Weighted clusters for the spin-1/2 XXZ model on the J₁–J₂ diamond lattice, J = (1, 0.2), Δ = 0.5

Spins 1/2 sit on the infinite J₁–J₂ diamond lattice. Its 3D cell has two sites (A1, A2), and A2(1,0,0) is A2 shifted by (1,0,0) cells. Each cell's 16 bonds form two symmetry classes:
class 1, J₁ = 1: A1–A2, A1–A2(1,0,0), A1–A2(0,1,0), A1–A2(0,0,−1) (first neighbours, making a connected net)
class 2, J₂ = 0.2: A1–A1(1,0,0), A1–A1(0,1,0), A1–A1(0,0,1), A1–A1(1,−1,0), A1–A1(1,0,1), A1–A1(0,1,1), A2–A2(1,0,0), A2–A2(0,1,0), A2–A2(0,0,1), A2–A2(1,−1,0), A2–A2(1,0,1), A2–A2(0,1,1) (second neighbours, making separate nets)
H = Σ J (SˣᵢSˣⱼ + SʸᵢSʸⱼ + Δ SᶻᵢSᶻⱼ) counts each bond once, with Δ = 0.5 and ħ = 1. Bound the ground-state energy per site, e.

Bounds are rounded outwards (lower ones down, upper ones up). Gaps and percentages come from the printed numbers.

Let t₁, t₂ be the means of ⟨SˣSˣ + SʸSʸ⟩ over each class and z₁, z₂ those of ⟨SᶻSᶻ⟩ over each class. Then e = 2t₁ + 1.2 t₂ + z₁ + 0.6 z₂. One bond splits by its total Sᶻ, with levels −0.625, 0.375, 0.125 in class 1; −0.125, 0.075, 0.025 in class 2. Term by term, e ≥ −2 × 0.625 − 6 × 0.125 = −2.0000.

Any state bounds e from above. These repeat a unit along the given cell vectors, perhaps with commuting or disjoint gates on top, so that interval arithmetic can evaluate them on the infinite lattice.
optimized unit | repeated by | e ≤
22 unentangled spins | (2,−1,2) (1,2,0) (1,−1,−1) | −0.2562
six spins with 48 commuting gates exp(−iθSᶻSᶻ), one a bond, in local axes | (1,1,3) (1,0,0) (0,1,0) | −0.3666
one 16-site and one 6-site cluster | (2,−1,2) (1,2,0) (1,−1,−1) | −0.3609
one 16-site cluster joined by four 4-site gates | (2,0,2) (1,−1,−1) (0,2,0) | −0.3832

For Anderson's cluster bound, spread one cell's total couplings, 4 for t₁, 2.4 for t₂, 2 for z₁ and 1.2 for z₂, over the matching terms in a cluster, to make an operator W. Averaged over its symmetry copies, ⟨W⟩ = 2e in the ground state, so e ≥ λ/2 for its lowest eigenvalue λ. The weights can be tuned, and other terms added with weights that cancel over equivalent places, since neither changes that average. These are six of 50 clusters tried with tuned weights, each the best trade-off of bound and simplicity in its size range, except V, picked as a weaker contrast:
I, A1 with four of its 16 neighbours: A1, A2, A2(1,0,0), A2(0,1,0), A2(0,0,−1)
II, a class-2 tetrahedron with three of its 37 neighbours: A1, A1(1,0,0), A1(1,−1,0), A1(1,0,1), A2(1,0,0), A2(0,1,0), A2(0,0,−1)
III, a class-1 bond with six of its 24 neighbours: A1, A2, A1(−1,0,0), A1(0,−1,0), A1(0,0,1), A2(1,0,0), A2(0,1,0), A2(0,0,−1)
IV, a triangle with eight of its 30 neighbours: A1, A2, A1(0,0,1), A1(−1,0,0), A1(0,−1,0), A2(0,0,1), A2(0,0,−1), A2(1,0,0), A2(0,1,0), A2(1,0,1), A2(0,1,1)
V, a class-2 triangle with nine of its 31 neighbours: A1, A1(1,0,0), A1(0,0,−1), A2(1,0,0), A2(0,0,−1), A2(1,0,−1), A2(0,1,0), A2(1,1,0), A2(0,1,−1), A1(1,−1,0), A1(0,−1,−1), A1(1,−1,−1)
VI, a triangle with ten of its 30 neighbours and one further site: A1, A2, A1(0,0,1), A2(1,0,0), A2(0,1,0), A2(1,0,1), A2(0,1,1), A2(1,1,1), A2(0,0,1), A2(0,0,−1), A1(−1,0,0), A1(0,−1,0), A2(1,−1,0), A2(−1,1,0)

The table has certified lower bounds on e, with the number of free weights in brackets. The gap is from a row's best bound to the best trial state's energy, relative to that energy's magnitude, 0.3832.
cluster | sites | bonds by class | equal weights | tuned weights | added pair terms | added four-site terms | gap | seconds
I | 5 | 4+6 | −0.5018 | none free | none free | none free | 31% | <0.1
II | 7 | 6+9 | −0.5786 | −0.4773 (16) | −0.4773 (18) | −0.4664 (129) | 22% | 0.7
III | 8 | 7+12 | −0.5412 | −0.4694 (4) | none free | −0.4655 (12) | 21% | 0.8
IV | 11 | 10+20 | −0.5631 | −0.4515 (20) | −0.4508 (26) | not run | 18% | 3
V | 12 | 12+24 | −0.6713 | −0.5063 (6) | −0.5059 (8) | −0.4987 (127) | 30% | 37
VI | 14 | 12+30 | −0.6342 | −0.4494 (28) | −0.4482 (52) | not run | 17% | 22
On VI, tuned weights close 74% of the gap from −0.6342 and added pair terms 0.48%. The 11 sites of IV beat the 12 of V by 0.0479.

Number the sites of III from 1 to 8. Each row's terms share its weight evenly.
for | terms | equal weight | mean in a ground state of that W | tuned weight
t₁ | 1–2 | 4/7 | 0.145 | 1.071
t₁ | 1–6, 1–7, 1–8, 2–3, 2–4, 2–5 | 24/7 | −0.311 | 2.929
t₂ | 1–3, 1–4, 1–5, 2–6, 2–7, 2–8 | 1.2 | −0.201 | 1.411
t₂ | 3–4, 3–5, 4–5, 6–7, 6–8, 7–8 | 1.2 | 0.244 | 0.989
z₁ | 1–2 | 2/7 | 0.008 | 0.516
z₁ | 1–6, 1–7, 1–8, 2–3, 2–4, 2–5 | 12/7 | −0.095 | 1.484
z₂ | 1–3, 1–4, 1–5, 2–6, 2–7, 2–8 | 0.6 | 0.009 | 0.952
z₂ | 3–4, 3–5, 4–5, 6–7, 6–8, 7–8 | 0.6 | 0.006 | 0.248
Equal weights let t₁ be −0.311 on 1–6 but 0.145 on the equivalent 1–2. Tuning gives these two terms the weights 0.49 and 1.1, and both means become −0.186 in a mixture of the tuned W's lowest states. For total Sᶻ = 0, 1, 2, 3, 4, W's lowest levels are −0.9387, −0.9277, −0.9388, −0.6378, 0.8000. With these rounded weights, interval Cholesky factorization proves W ≥ −0.9389, so e ≥ −0.4695. The table's −0.4694 comes from a separate certificate, with the weights tuned to seven decimals.

The best lower bound is the table's entry for VI with added pair terms, whose certificate isn't printed. So −0.4482 ≤ e ≤ −0.3832, which is 0.1270 to 0.1920 below the unentangled state's −0.2562.
uncertified mean | optimum of cluster VI | best trial state | difference × coefficient in e
t₁ | −0.1902 | −0.1666 | 0.0472
t₂ | 0.0098 | 0.0116 | 0.0022
z₁ | −0.0845 | −0.0687 | 0.0158
z₂ | 0.0083 | 0.0080 | −0.0002
The last column adds up to 0.0650, which is cluster VI's gap.

Retuning cluster IV, without added terms, at other values of Δ gives these bounds, beside its uncertified means:
Δ | e ≥ | t₁ | t₂ | z₁ | z₂
−0.1 | −0.3672 | −0.19 | 0.005 | −0.07 | 0.02
0.1 | −0.3931 | −0.19 | 0.01 | −0.08 | 0.02
0.3 | −0.4208 | −0.19 | 0.01 | −0.08 | 0.01
0.7 | −0.4840 | −0.19 | 0.01 | −0.09 | 0.01
0.9 | −0.5179 | −0.18 | 0.01 | −0.09 | 0.01
1.3 | −0.5908 | −0.18 | 0.01 | −0.10 | 0.002
Used as a trial state at another Δ, the original ground state has energy e + (2z₁ + 1.2 z₂)(Δ − 0.5), which can't be below that row's bound. Since e ≤ −0.3832, Δ = 1.3 gives 2z₁ + 1.2 z₂ ≥ (−0.5908 + 0.3832)/0.8 ≥ −0.260 and Δ = −0.1 gives 2z₁ + 1.2 z₂ ≤ (−0.3672 + 0.3832)/(−0.6) ≤ −0.026.